Ground-state bootstrap of a Fermi–Pasta–Ulam–Tsingou chain with fixed ends

On the whole of ℝ², with ħ = 1, H = ½(p_x² + p_y²) + V and
  V = 0.5[x² + (y − x)² + y²] + [x⁴ + (y − x)⁴ + y⁴] − y².
Bound the ground energy E₀ on both sides.

Bounds, including derived ones, are rounded outwards (lower ones down, upper ones up). Widths, growth factors and percentages come from the printed numbers, and keep two significant digits.

Expanded, V = 2x⁴ − 4x³y + 6x²y² − 4xy³ + 2y⁴ + x² − xy. The ground state is invariant under (x, y) → (−x, −y). The partial derivatives of V are
  V_x = 8x³ − 12x²y + 12xy² − 4y³ + 2x − y
  V_y = −4x³ + 12x²y − 12xy² + 8y³ − x
Stationarity, ⟨[H, O]⟩ = 0, gives
  O = xp_x: ⟨p_x²⟩ = 8⟨x⁴⟩ − 12⟨x³y⟩ + 12⟨x²y²⟩ − 4⟨xy³⟩ + 2⟨x²⟩ − ⟨xy⟩
  O = yp_y: ⟨p_y²⟩ = −4⟨x³y⟩ + 12⟨x²y²⟩ − 12⟨xy³⟩ + 8⟨y⁴⟩ − ⟨xy⟩
  O = xp_y − yp_x: −4⟨x⁴⟩ + 4⟨x³y⟩ − 4⟨xy³⟩ + 4⟨y⁴⟩ − ⟨x²⟩ − 2⟨xy⟩ + ⟨y²⟩ = 0
So E₀ = ⟨ε⟩, with ε = 6x⁴ − 12x³y + 18x²y² − 12xy³ + 6y⁴ + 2x² − 2xy.

Every state has ⟨O†O⟩ ≥ 0, and the ground state also has ⟨O†[H, O]⟩ ≥ 0, as O cannot lower its energy. For O = ∂_x + W, with a polynomial W, these are ⟨P⟩ ≥ 0 and ⟨N⟩ ≥ 0, where
  P = xV_x + W² − W_x, N = ½V_xx − 2WV_x + 0.5|∇W|², and likewise in the other variables.

From below:
  O = ∂_x + 2.3x − 0.7y: P₁ = 8x⁴ − 12x³y + 12x²y² − 4xy³ + 7.29x² − 4.22xy + 0.49y² − 2.3
  O = ∂_y − 0.7x + 1.8y: P₂ = −4x³y + 12x²y² − 12xy³ + 8y⁴ + 0.49x² − 3.52xy + 3.24y² − 1.8
  ε − 0.5P₁ − 0.5P₂ = 2x⁴ − 4x³y + 6x²y² − 4xy³ + 2y⁴ − 1.89x² + 1.87xy − 1.865y² + 2.05
This equals 1.59 + vᵀGv, where the positive pivots of G's Gaussian elimination show that it is a sum of squares:
  v = (y², xy, x², 1), G = [2, −2, 1.96, −0.9325; −2, 2.08, −2, 0.935; 1.96, −2, 2, −0.945; −0.9325, 0.935, −0.945, 0.46], pivots ≈ 2.0, 0.080, 0.059, 0.010
Hence E₀ ≥ 1.59.

From above:
  O = ∂_x + 3.35x − 0.208y: N₃ = −53.6x⁴ + 83.728x³y − 85.392x²y² + 31.792xy³ − 1.664y⁴ − 1.4x² − 4.468xy + 5.584y² + 6.632882
  O = ∂_y − 0.208x + 3.13y: N₄ = −1.664x⁴ + 30.032x³y − 80.112x²y² + 78.448xy³ − 50.08y⁴ + 5.584x² − 5.74xy + 12y² + 4.920082
  −ε − 0.15N₃ − 0.16N₄ = 2.30624x⁴ − 5.36432x³y + 7.62672x²y² − 5.32048xy³ + 2.2624y⁴ − 2.68344x² + 3.5886xy − 2.7576y² − 1.78214542
This equals −2.7 + vᵀGv:
  v = (y², xy, x², 1), G = [2.2624, −2.66024, 2, −1.3788; −2.66024, 3.62672, −2.68216, 1.7943; 2, −2.68216, 2.30624, −1.34172; −1.3788, 1.7943, −1.34172, 0.91785458], pivots ≈ 2.3, 0.50, 0.32, 0.017
Hence E₀ ≤ 2.7.

Give weight 1 to x and y and weight 2 to each momentum. Both conditions, for all O up to a total weight, and stationarity, for products of two such O, form a semidefinite program in the moments. Its least and greatest ⟨H⟩ bound E₀, and its duals are checked exactly. The width between the bounds is relative to the zero-point energy, E₀ − min V ≈ 1.96.

constraints | free moments | lower | upper | width | seconds
⟨V⟩ with position moments only | 8 | −0.0139 | none | — | 0.02
weight 2, without ⟨O†[H, O]⟩ ≥ 0 | 7 | 1.60 | none | — | 0.02
weight 2 (8 operators) | 7 | 1.60 | 2.39 | 0.40 | 0.04
weight 3 (16 operators) | 15 | 1.9388 | 1.970 | 0.016 | 0.06
weight 4 (30 operators) | 24 | 1.9413697 | 1.94153 | 8.2×10⁻⁵ | 0.2
weight 5 (50 operators) | 39 | 1.94137539 | 1.94137561 | 1.1×10⁻⁷ | 0.7

Trial states give E₀ ≤ 2.14 (Hartree product) and E₀ ≤ 1.94137541 (44 oscillator states a variable). The bootstrap's upper bound passes the first at weight 3.

With constraints left out at weight 4, each bound's distance from the opposite end of the best interval, [1.94137539, 1.94137541], grows by the factor in brackets:

restriction | lower | upper
momenta appear in no product | 1.9329 (×1500) | 2.39 (×2900)
no product of two momenta | 1.941292 (×15) | 1.94165 (×1.8)
no O above weight 2 mixes variables | 1.924 (×3000) | 1.974 (×210)
⟨O†[H, O]⟩ ≥ 0 only to weight 3, stationarity kept | 1.9388 (×450) | 1.970 (×190)
⟨O†O⟩ only to weight 3 | 1.9399 (×260) | 1.9479 (×42)

The same constraints bound other means. The further columns are uncertified.

mean of | certified at weight 4 | a loose optimum at weight 2, without ⟨O†[H, O]⟩ ≥ 0 | Hartree product state
x² | [0.21677, 0.21687] | 0.25 | 0.17
y² | [0.25040, 0.25052] | 0.32 | 0.20
xy | [0.08267, 0.08274] | 0.097 | 0 within 10⁻⁴
x⁴ | [0.13241, 0.13247] | 0.10 | 0.086
p_x² | [1.33456, 1.33471] | 1.14 | 1.45

The covariance of x and y is in [0.08267, 0.08274], so they are correlated. O = 0.86x + y − 0.04x³ − 0.04x²y − 0.09xy² has zero mean, ⟨O[H, O]⟩ ≤ 0.8038 and ⟨O²⟩ ≥ 0.5127, so E₁ − E₀ ≤ 1.568 (diagonalization gives 1.563). A Gaussian with variances 0.17 and 0.19 gives E₀ ≤ 2.147, above the best upper bound by 10% of the zero-point energy.